Consistent marginals for the spin-1 Heisenberg J₁–J₃ chain with biquadratic exchange

Each site n ∈ ℤ has a spin Sₙ of length 1 (ħ = 1), and

H = Σₙ [Sₙ·Sₙ₊₁ + 2 Sₙ·Sₙ₊₃ − (Sₙ·Sₙ₊₁)² − 2 (Sₙ·Sₙ₊₃)²].

Bound the ground-state energy per site, e, by requiring a cluster's density matrix to look translation invariant.

Gaps and percentages come from the printed, rounded numbers.

On S₁…S₄, sharing each term equally among its copies gives

K = (1/3) (S₁·S₂ + S₂·S₃ + S₃·S₄) + 2 S₁·S₄ − (1/3) [(S₁·S₂)² + (S₂·S₃)² + (S₃·S₄)²] − 2 (S₁·S₄)²,

whose translates add up to H. The lowest sectors of K begin at −15.0781 for total spin 0 (3 multiplets), −13.704 for 1 (6) and −12.948 for 2 (6). The lowest is a root of 3λ³ + 72λ² + 450λ + 700. So e ≥ −15.079 (bounds are verified and rounded outwards). Averaged over translations, the true state has the same reduced density matrix (marginal) on S₁S₂S₃ and S₂S₃S₄, and minimizing ⟨K⟩ under that condition raises the bound to −13.633. To see what matters, each row below requires one more operator to have the same mean on all its copies in the cluster. Each was picked for its gain and simplicity, from up to 13 tried at that step.

operator | copies' means in the previous optimal density matrix | e ≥ | part of the full gain so far
Sₙ·Sₙ₊₁ | −0.34, −1.97, −0.34 | −13.875 | 83%
(Sₙ·Sₙ₊₁)² | 1.69, 2.32, 1.69 | −13.633 | 100%

The multipliers of these conditions add terms that cancel between translates. Rounded, they give the certificate

K′ = 0.6 S₁·S₂ − 0.2 S₂·S₃ + 0.6 S₃·S₄ + 2 S₁·S₄ − 0.5 (S₁·S₂)² − 0.5 (S₃·S₄)² − 2 (S₁·S₄)².

The lowest sectors of K′ begin at −13.666 for total spin 0, −13.566 for 1 and −13.675 for 2. So e ≥ −13.675. The last row's −13.633 uses the multipliers before rounding, in a separate certificate.

Matrix-product states of bond dimension χ give e ≤ −9.396 (χ = 2), −9.904 (χ = 4), −10.195 (χ = 8), −10.376 (χ = 16) and −10.441 (χ = 32). The best product state found has −9.000, so the correlation energy is about 1.441. The table's three lower bounds impose no condition, equal means for the terms of H, and equal marginals. The gap from the third to −10.441 is given relative to the correlation energy.

cluster | states | no condition | terms of H | marginals | gap | time
S₁…S₄ | 81 | −15.079 | −13.633 | −13.633 | 222% | 0.1 s
S₁…S₅ | 243 | −13.610 | −13.609 | −13.609 | 220% | 0.1 s
S₁…S₆ | 729 | −13.630 | −13.609 | −13.609 | 220% | 0.3 s
S₁…S₇ | 2187 | −12.096 | −11.141 | −11.001 | 39% | 4 s

Hence −11.001 ≤ e ≤ −10.441. The lower bound comes from the marginals on S₁…S₇, by a separate certificate that is not printed. On S₁…S₇, operators outside H close 20% of the gap left at −11.141.

uncertified mean | optimum on 4 spins | on 7 | trial state
Sₙ·Sₙ₊₁ | −0.417 | −1.013 | −0.975
Sₙ·Sₙ₊₃ | −1.930 | −1.310 | −1.235
(Sₙ·Sₙ₊₁)² | 1.677 | 2.160 | 2.080
(Sₙ·Sₙ₊₃)² | 3.839 | 2.604 | 2.459

The optimum has entropy 3.04 bits on S₁…S₄ but 4.49 on S₁S₂S₃, a drop that no translation-invariant state can have. On S₁…S₇ the drop is 1.0 bits.

With coefficient g on O = (Sₙ·Sₙ₊₃)², equal marginals within S₁…S₆ and freshly optimized trial states with χ ≤ 16 give:

g | e ≥ | e ≤ | product state | gap | ⟨O⟩ at the optimum | in the trial state
−0.5 | −8.065 | −6.879 | −6.000 | 135% | 3.334 | 2.220
−1 | −9.820 | −8.010 | −7.000 | 179% | 3.650 | 2.302
−2 | −13.609 | −10.376 | −9.000 | 235% | 3.876 | 2.419
−3 | −17.523 | −12.829 | −11.000 | 257% | 3.940 | 2.496
−4 | −21.478 | −15.350 | −13.000 | 261% | 3.965 | 2.541